The valence population of C in the cyano radical from energy bounds alone

The cyano radical, CN, has a bond of 1.16 Å, with z pointing from C to N. Ĥ is the Coulomb Hamiltonian of 9 electrons (4 more are frozen) in 8 orbitals: 3σ² 4σ² 1π⁴ 5σ¹ of Hartree–Fock (ROHF) in cc-pVTZ, and the 3 virtual combinations closest to the STO-3G space. Its rounded integrals define a finite-basis problem, not the continuum one. Energies are in mEh, with totals counted from E(ROHF) = −92.219 Eh. The spin-averaged Fock levels are 3σ −1252 (58% on N), 4σ −625 (89% on N), 1π −515 (54% on N), 5σ −340 (93% on C), 2π 275 (54% on C) and 6σ 1069 (54% on C). Percentages are uncertified weights of orbitals on atoms and, below, of vectors in excitations i → a of the ROHF determinant (only the largest are listed).

ψ is the lowest of 616 ²A₁ states (in C₂v), and A is the valence population of C, the number of electrons in its atomic orbitals. Operators are projected on these states. Atomic orbitals are the valence STO-3G functions, projected on the active orbitals and Löwdin-orthogonalized. Enclose ⟨A⟩ in ψ from the concavity of the lowest energy of Ĥ + λA, using a sharp floor under the second level and these trial states, found anew at each λ in fixed orbitals: Ritz vectors in the Hartree–Fock determinant's Krylov spaces. Bounds are rounded outwards. Widths are taken from the printed bounds; other table entries, intermediate steps and diagnostics use unrounded values.

As exceptions, the worked example's bounds on ⟨A⟩, its δ, each λ* and ratios quoted in the text come from the printed numbers. The Ritz bound U is rounded up, and Temple's L down.

Shell by shell, ROHF gives 2×0.4230 (3σ) + 2×0.1094 (4σ) + 4×0.4587 (1π) + 0.9304 (5σ) ≈ 3.830. A's spectrum lies between A₋ = 1 and A₊ = 8. With ψ as a trial state, the lowest ²A₁ level of Ĥ + λ(A − 3.83) obeys E₀(λ) ≤ E₀(0) + λ(⟨A⟩ − 3.83). So ⟨A⟩ is enclosed by a Ritz bound U ≥ E₀(0) and Temple's L = E − σ²/(β − E) ≤ E₀(±λ), where E and σ are a trial state's mean energy and spread. β is the second level (at λ = 0, 77% 4σ → 5σ) rounded down, and is proved by an untimed Cholesky factorization after lifting the lowest state. λ is in mEh.

Krylov 12 (12 functions) has U = −141.60. At λ = 50, L = −141.107 − 10.630²/(8 + 141.107) ≈ −141.87, so ⟨A⟩ ≥ 3.83 + (−141.87 + 141.60)/50 ≈ 3.82. At λ = −50, L = −146.285 − 13.520²/(−14 + 146.285) ≈ −147.67, so ⟨A⟩ ≤ 3.83 + (−141.60 + 147.67)/50 ≈ 3.96.
λ | E | σ | β | L | ⟨A⟩
−200 | −185.81 | 20.1 | −75 | −189.47 | ≤ 4.07
−100 | −155.17 | 15.4 | −31 | −157.09 | ≤ 3.99
−50 | −146.28 | 13.5 | −14 | −147.67 | ≤ 3.96
−20 | −142.98 | 12.7 | −6 | −144.15 | ≤ 3.96
−10 | −142.21 | 12.4 | −3 | −143.32 | ≤ 4.01
0 | −141.61 | 12.1 | −1 | −142.66 | –
10 | −141.18 | 11.8 | 1 | −142.16 | ≥ 3.77
20 | −140.91 | 11.5 | 3 | −141.84 | ≥ 3.81
50 | −141.11 | 10.6 | 8 | −141.87 | ≥ 3.82
100 | −144.75 | 9.29 | 14 | −145.30 | ≥ 3.79
200 | −164.39 | 8.12 | 14 | −164.76 | ≥ 3.71

Summed over excited states, the uncertified curvature −E₀″(0) is χ = 2×0.0666²/141 (77% 4σ → 5σ) + 2×0.494²/665 (51% 1π → 2π) + 2×0.288²/681 (64% 1π² → 2π²) + 2×0.267²/1907 (21% 3σ → 6σ) + … ≈ 0.00167. If the uncertainty δ = U − L(0) = 1.06 and χ stayed constant, ±λ would give a width of 2δ/λ + χλ, which is least, 0.12, at λ* = √(2.12/0.00167) ≈ 36. Of the actual 0.14, rounding aside, about 66% comes from curvature, 28% from the errors of L and the rest from the error of U.

For each trial space, trying round λ in a range set by λ*, the excitation gap and A's spread, and with the width in units of 0.0527, the distance from ROHF's 3.8299 to the uncertified true 3.8826:
trial | dimension | ms each | δ | λ* | best λ tried | lower | upper | width
ROHF | 1 | <0.1 | no bound, as E > β | – | – | – | – | –
Krylov 2 | 2 | 0.4 | 500 | 770 | ±200 | 1.1 | A₊ | 130
Krylov 4 | 4 | 0.7 | 63 | 270 | ±200 | 3.3 | 4.6 | 25
Krylov 6 | 6 | 1 | 19 | 150 | ±200 | 3.64 | 4.22 | 11
Krylov 8 | 8 | 1 | 5.3 | 80 | ±100 | 3.75 | 4.04 | 5.5
Krylov 12 | 12 | 2 | 1.1 | 36 | ±50 | 3.82 | 3.96 | 2.7
Krylov 16 | 16 | 3 | 0.11 | 11 | ±10 | 3.863 | 3.902 | 0.74

From Krylov 12 to Krylov 16, δ shrinks 10-fold and the width 3.6-fold. The ROHF value, 3.8299, is first excluded by Krylov 16, and that proves that correlation in this space raises ⟨A⟩ by 0.033 to 0.073. The net charge on C, 4 − ⟨A⟩, lies in [0.098, 0.137]. Of the uncertified shift, 0.0527, changes of occupation (chiefly 4σ −0.051, 1π −0.149, 5σ +0.033, 2π +0.160 and 6σ +0.018) supply 0.0483. The other 0.0044 is off-diagonal, A_pq times the density matrix, with its largest terms from 4σ–5σ (2×0.223×0.112 ≈ 0.050), 1π–2π (4×0.498×(−0.0132) ≈ −0.026) and 3σ–6σ (2×0.464×(−0.0113) ≈ −0.010).

Varying C–N, with new orbitals, Krylov 16 gives:
C–N | ROHF value | β − U | δ | λ | lower | upper
1.00 Å | 3.813 | 132 | 0.067 | ±10 | 3.836 | 3.866
1.16 Å | 3.83 | 141 | 0.11 | ±10 | 3.863 | 3.902
1.40 Å | 3.829 | 137 | 0.047 | ±10 | 3.887 | 3.914
1.60 Å | 3.768 | 113 | 0.40 | ±20 | 3.851 | 3.924
1.90 Å | 3.678 | 73 | 0.63 | ±20 | 3.841 | 3.935